Slowest relaxation of a stirred mixture of 4 species

N particles react by
A + B ⇌ A + C, k = 2 forward, 2 back
A + D ⇌ 2B, k = 1 forward, 6 back
A + D ⇌ B + C, k = 3 forward, 18 back
2B ⇌ B + C, k = 3 forward, 3 back
2B ⇌ 2C, k = 1 forward, 1 back
B + C ⇌ 2C, k = 3 forward, 3 back
B + D ⇌ C + D, k = 2 forward, 2 back
at rates k·nn′/N, or k·n(n − 1)/N for like reactants. Bound the master equation's least nonzero decay rate Δ, over all compositions, as N → ∞.

All bounds are rounded outwards (lower ones down, upper ones up). The percentage width comes from the printed bounds.

Write dp/dt = −Hp/N. Detailed balance holds at A:B:C:D = 3:1:1:2, so H is similar to a sum of positive terms hᵢⱼ, one for each pair of particles. It conserves n(B) + n(C) + 2n(D). Two particles: H = [[2,−2], [−2,2]] on AB,AC; H = [[4,−12,−18,0], [−1,20,−3,−2], [−3,−6,24,−6], [0,−2,−3,8]] on AD,BB,BC,CC; H = [[2,−2], [−2,2]] on BD,CD; and H = 0 on any other pair. So a pair term has norm at most 28.156.

Upper bounds. The fractions obey a′ = −4ad + 6b² + 18bc, b′ = −2ab + 2ac + 5ad − 17b² − 18bc − 2bd + 5c² + 2cd, c′ = 2ab − 2ac + 3ad + 5b² − 18bc + 2bd − 5c² − 2cd, d′ = −4ad + 6b² + 18bc. Near an equilibrium, linear observables are eigenfunctions up to an error of order 1/√N, so each nonzero eigenvalue x of the linearized dynamics is at least Δ. Among the species present, its matrix is minus the Jacobian. For absent species it is instead minus the rate matrix of one such particle in that background, which counts as lost when a reaction leaves two of them. A search for equilibria with low x gave these examples. By composition A:B:C:D,
1:0:0:0 has [[0,0,0,0], [0,2,−2,0], [0,−2,2,0], [0,0,0,4]], x²(x − 4)² = 0, so Δ ≤ 4.
0:0:0:1 has [[4,0,0,0], [0,2,−2,0], [0,−2,2,0], [0,0,0,0]], x²(x − 4)² = 0, so Δ ≤ 4.
54:3:3:1 has [[4,−90,−54,216], [−5,266,−86,−270], [−3,−86,194,−162], [4,−90,−54,216]]/61, x²(3721x² − 41480x + 111748) = 0, so Δ ≤ 4.557.
3:1:1:2 has [[8,−30,−18,12], [−10,62,−2,−15], [−6,−2,38,−9], [8,−30,−18,12]]/7, x²(7x² − 120x + 476) = 0, so Δ ≤ (60 − 2√67)/7 ≤ 6.233.
3:2:2:8 has [[32,−60,−36,12], [−40,126,−6,−15], [−24,−6,78,−9], [32,−60,−36,12]]/15, x²(15x² − 248x + 952) = 0, so Δ ≤ 6.060.

Lower bounds. H² sums products of pair terms that coincide (≥ 0), share one particle (T) or are disjoint (R ≥ 0). If T + tR ≥ κH for n particles and some fixed t, averaging over the n-subsets of N particles gives T + tR(n − 3)/(N − 3) ≥ κH(N − 2)/(n − 2). For large N the left side is at most H², so Δ ≥ κ/(n − 2). For n = 3, κ is the least generalized eigenvalue away from the zero mode. On the classes of connected states on which H acts, leaving out repeated spectra:
AAB,AAC: H = [[4,−4], [−4,4]], T = [[16,−16], [−16,16]], κ = 4
AAD,ABB,ABC,ACC: H = [[8,−12,−18,0], [−2,24,−5,−2], [−6,−10,28,−10], [0,−2,−5,12]], T = [[32,−24,−120,72], [−4,204,−98,16], [−40,−196,310,−184], [12,16,−92,96]], 31κ³ − 699κ² + 4284κ − 6622 = 0, κ = 2.358
ABD,ACD,BBB,BBC,BCC,CCC: H = [[8,−4,−36,−36,0,0], [−4,8,0,−12,−36,0], [−1,0,60,−6,−2,0], [−3,−1,−18,68,−12,−6], [0,−3,−6,−12,56,−18], [0,0,0,−2,−6,24]], T = [[126,−12,−1260,−1536,516,216], [−12,102,576,−156,−1224,324], [−35,16,2454,−492,−122,72], [−128,−13,−1476,3242,−984,−222], [43,−102,−366,−984,2090,−828], [6,9,72,−74,−276,438]], κ = 2.846
So Δ ≥ 2.35.
For n = 4, t = 1, κ is the least generalized eigenvalue away from the zero mode. On the classes of connected states on which H acts, leaving out repeated spectra:
AAAB,AAAC: H = [[6,−6], [−6,6]], T + R = [[48,−48], [−48,48]], κ = 8
AAAD,AABB,AABC,AACC: H = [[12,−12,−18,0], [−3,28,−7,−2], [−9,−14,32,−14], [0,−2,−7,16]], T + R = [[96,−48,−240,144], [−12,456,−228,48], [−120,−456,684,−432], [36,48,−216,240]], 33κ³ − 1400κ² + 16608κ − 52896 = 0, κ = 5.148
AABD,AACD,ABBB,ABBC,ABCC,ACCC: H = [[14,−6,−36,−36,0,0], [−6,14,0,−12,−36,0], [−2,0,66,−8,−2,0], [−6,−2,−24,74,−16,−6], [0,−6,−6,−16,62,−24], [0,0,0,−2,−8,30]], T + R = [[332,−72,−1476,−1872,732,216], [−72,284,720,−84,−1608,540], [−82,40,3306,−792,−90,96], [−312,−14,−2376,4386,−1596,−126], [122,−268,−270,−1596,3078,−1548], [12,30,96,−42,−516,822]], κ = 7.965
the 9 states connected to AADD: κ = 6.850
So Δ ≥ 2.57.

Lower bounds on Δ as n grows. Knabe's version uses only the n-particle gap ε and the pair term's norm, and the other columns are κ/(n − 2):
n | largest matrix | gap ε of H ≥ | Knabe (ε − 28.156)/(n − 2) | t = 0 | t = 1 | t = 100 | seconds
3 | 6 | 8 | none | 2.35 | 2.35 | 2.35 | 0.06
4 | 9 | 12 | none | 2.47 | 2.57 | 3.45 | 0.06
5 | 12 | 16 | none | 2.56 | 2.72 | 3.51 | 0.08
7 | 20 | 24 | none | 2.70 | 2.93 | 3.55 | 0.1
10 | 36 | 36 | 0.9805 | 2.84 | 3.12 | 3.59 | 0.2
15 | 72 | 55.46 | 2.10 | 2.99 | 3.30 | 3.63 | 0.5
25 | 182 | 93.05 | 2.82 | 3.17 | 3.48 | 3.68 | 2

So 3.68 ≤ Δ ≤ 4, a width of 8.0% of the upper bound. A worst state (uncertified) at n = 25, t = 100 has mean composition 94:1:2:3%, against 100:0:0:0% for the nearest tied best equilibrium above.